Is there a gap in a chain of 4 species with biased exchange?

Each site of an infinite chain has the states |0⟩, |1⟩, |2⟩, |3⟩, and H = Σhᵢ, where hᵢ acts on 2 consecutive sites as P₁ + P₂ + 2P₃ + 3P₄ + P₅ + P₆, with orthogonal projectors on
P₁: |01⟩ − 3|10⟩
P₂: 2|02⟩ − |20⟩
P₃: 3|03⟩ − |30⟩
P₄: 2|12⟩ − |21⟩
P₅: |13⟩ − 2|31⟩
P₆: 3|23⟩ − |32⟩
Bound Δ, the infimum of the positive spectrum over all finite defects and domain walls between zero-energy states.

All bounds are rounded outwards (lower ones down, upper ones up).

The moves conserve the counts N(1), N(2) and N(3). Up to period 3, the repeating patterns on which no term acts are 0, 1, 2 and 3.

Upper bounds. H maps a finite defect in such patterns only to other shapes and positions of it, and any positive level among these is at least Δ (z is the Bloch phase per step, tried at ±1). A search of hundreds of defects for low levels gave these examples:
- …000 3 000… only hops, in steps of 1. On it 5H = 10 − 3z − 3z⁻¹. At z = 1 this is 4/5.
- …000 1 000… only hops, in steps of 1. On it 10H = 10 − 3z − 3z⁻¹. At z = 1 this is 2/5.
- …000 2 000… only hops, in steps of 1. On it 5H = 5 − 2z − 2z⁻¹. At z = 1 this is 1/5.
- …111 00033 000… reaches more than 1000 shapes. Keeping 3, 10, 40, 200, 1000 of them, always adding the narrowest neighbour (widths up to 5, 5, 5, 7, 8), and minimizing ⟨H²⟩/⟨H⟩, which ignores zero modes, gives Δ ≤ 2.78, 0.828, 0.117, 0.0404, 0.0373.

On 3 sites, h₁+h₂ splits the strings on which it acts into connected classes. Those with the lowest nonzero levels are:
001 010 100 (and 3 more with this spectrum): [[1,−3,0], [−3,10,−3], [0,−3,9]]/10, eigenvalues 0, 7/10, 13/10
002 020 200 (and 3 more with this spectrum): [[4,−2,0], [−2,5,−2], [0,−2,1]]/5, eigenvalues 0, 3/5, 7/5
012 021 102 120 201 210: [[25,−12,−3,0,0,0], [−12,14,0,0,−4,0], [−3,0,17,−4,0,0], [0,0,−4,26,0,−12], [0,−4,0,0,3,−3], [0,0,0,−12,−3,15]]/10, characteristic polynomial x(625x⁵ − 6250x⁴ + 22825x³ − 37275x² + 27086x − 7119), eigenvalues 0, 0.686, 0.859, 1.69, 3.30, …
013 031 103 130 301 310: [[3,−4,−3,0,0,0], [−4,26,0,0,−6,0], [−3,0,27,−6,0,0], [0,0,−6,4,0,−4], [0,−6,0,0,3,−3], [0,0,0,−4,−3,17]]/10, characteristic polynomial x(2500x⁵ − 20000x⁴ + 55350x³ − 59900x² + 19856x − 1995), eigenvalues 0, 0.205, 0.262, 1.84, 2.79, …
123 132 213 231 312 321: [[33,−3,−12,0,0,0], [−3,3,0,0,−4,0], [−12,0,8,−4,0,0], [0,0,−4,17,0,−3], [0,−4,0,0,32,−12], [0,0,0,−3,−12,7]]/10, characteristic polynomial x(100x⁵ − 1000x⁴ + 3400x³ − 4452x² + 1907x − 252), eigenvalues 0, 0.269, 0.360, 1.83, 3.71, …

Lower bounds. Let εₘ be the least nonzero level of m consecutive terms with open ends. Terms more than 1 apart commute, so their products are ≥ 0, and ‖h‖ ≤ 3. Squaring the block and adding its translates, as Knabe did, then gives Δ ≥ (mεₘ − 3)/(m − 1), which no length below makes positive. A semidefinite program also looks for a γ for which H² − γH splits into positive m-term pieces and positive distant products, so Δ ≥ γ.
m | largest matrix | εₘ ≥ | in the class of | unknowns in the program | γ | seconds
2 | 6 | 0.2046 | 013 | 6 | fails (≈ −0.76) | 0.02
3 | 24 | 0.0797 | 0133 | 96 | fails (≈ −0.19) | 0.07
4 | 60 | 0.0335 | 00133 | 1230 | fails (≈ −0.091) | 0.9
5 | 180 | 0.0122 | 001333 | – | not run | 0.2

So Δ ≤ 0.0373, and none of these lower bounds is positive.